Spectral gap of a quantum graph with 14 vertices and 17 wires

The wires are AB, AC, AD, BD, BE, CF, CG, DJ, EG, EK, FI, FL, GH, HJ, HM, IJ, IN of length 1. The Hamiltonian is −d²/dx², with ψ continuous and outgoing slopes that add up to zero at each vertex, so λ₁ = 0. Bound the gap λ₂. Does an extra wire raise it or lower it?

Bounds are rounded outwards (lower ones down, upper ones up). Percentages and ratios come from the printed bounds.

Cutting EK, FL, HM or IN disconnects the graph, so rearrangement compares it only with an interval of the same length 17 (Nicaise): λ₂ ≥ π²/289 ≥ 0.0341.

From above, take ψ linear on each wire, with A = −3, B = −6, C = 1, D = −3, E = −8, F = 8, G = −3, H = −1, I = 9, J = 2, K = −9, L = 10, M = −1, N = 11.

wire | ℓ | ∫ψ′² | ∫ψ | ∫ψ²
AB | 1 | 9 | −9/2 | 21
AC | 1 | 16 | −1 | 7/3
AD | 1 | 0 | −3 | 9
BD | 1 | 9 | −9/2 | 21
BE | 1 | 4 | −7 | 148/3
CF | 1 | 49 | 9/2 | 73/3
CG | 1 | 16 | −1 | 7/3
DJ | 1 | 25 | −1/2 | 7/3
EG | 1 | 25 | −11/2 | 97/3
EK | 1 | 1 | −17/2 | 217/3
FI | 1 | 1 | 17/2 | 217/3
FL | 1 | 4 | 9 | 244/3
GH | 1 | 4 | −2 | 13/3
HJ | 1 | 9 | 1/2 | 1
HM | 1 | 0 | −1 | 1
IJ | 1 | 49 | 11/2 | 103/3
IN | 1 | 4 | 10 | 301/3
all | 17 | 225 | −1/2 | 531

With its mean removed, λ₂ ≤ 225/(531 − (−1/2)²/17) = 15300/36107 ≤ 0.4238.

On all such functions, ∫ψ′² − 0.39∫ψ² has the diagonal (2.61, 2.61, 2.61, 2.61, 2.61, 2.61, 2.61, 2.61, 2.61, 2.61, 0.87, 0.87, 0.87, 0.87) and the off-diagonals −1.065 for ℓ = 1. Of its pivots 2.61, 2.18, 2.09, 0.884, 1.33, 1.75, −0.669, 4.31, 2.46, 5.68, 0.652, 0.310, 0.399, 0.113, one is negative, so these functions' gap exceeds 0.39. The rest of a general ψ vanishes at the vertices, adds its energy without a cross term, and costs at least π². By Cauchy–Schwarz, 1/λ₂ ≤ 1/0.39 + 1/π², so λ₂ ≥ 0.3751. Dividing the wires into equal elements, the same two arguments give:

length | nodes | lower | upper | width/upper | time
1 | 14 | 0.402 | 0.420 | 4.3% | 1 ms
1/2 | 31 | 0.4053 | 0.4096 | 1.0% | 2 ms
1/4 | 65 | 0.4058 | 0.4070 | 0.29% | 4 ms
1/8 | 133 | 0.40602 | 0.40630 | 0.069% | 10 ms

On a wire of length ℓ, a solution of energy k² is fixed by its end values, which allows an exact count. The number of levels below k² is Σ⌊kℓ/π⌋ plus the number of negative Gaussian pivots of the vertex matrix with diagonal Σ cot kℓ and off-diagonals −1/sin kℓ.

Here every kℓ is below π, so only the pivots count.

k | pivots, A to N | count
0.63724 | 4.05, 3.36, 3.21, 1.23, 1.75, 2.44, −3.22, 4.93, 3.61, 6.77, 0.933, 0.420, 0.569, 6.9×10⁻⁶ | 1
0.63725 | 4.05, 3.36, 3.21, 1.23, 1.75, 2.44, −3.22, 4.93, 3.61, 6.77, 0.933, 0.420, 0.569, −8.6×10⁻⁵ | 2

The count alone gives 0.406074 ≤ λ₂ ≤ 0.406088, and its lower bound is 12 times the first one.

An extra wire adds both a connection and some length. The same count is repeated for four of the 91 pairs of vertices, starting where the trial ψ differs most.

added | ℓ | trial ψ at its vertices | new λ₂ ≥ | new λ₂ ≤ | change of midpoint
KN | 1 | −9, 11 | 0.56390 | 0.56391 | +39%
KN | 3 | −9, 11 | 0.35073 | 0.35074 | −14%
KN | 8 | −9, 11 | 0.12611 | 0.12612 | −69%
HL | 1 | −1, 10 | 0.43268 | 0.43269 | +6.6%
HL | 3 | −1, 10 | 0.35460 | 0.35461 | −13%
HL | 8 | −1, 10 | 0.14090 | 0.14091 | −65%
GK | 1 | −3, −9 | 0.40409 | 0.40410 | −0.49%
GK | 3 | −3, −9 | 0.31298 | 0.31299 | −23%
GK | 8 | −3, −9 | 0.13016 | 0.13017 | −68%
FL | 1 | 8, 10 | 0.35221 | 0.35222 | −13%
FL | 3 | 8, 10 | 0.23859 | 0.23860 | −41%
FL | 8 | 8, 10 | 0.10579 | 0.10580 | −74%

Among these, the largest rise is 39%, for KN of length 1, and the largest fall is 74%, for FL of length 8.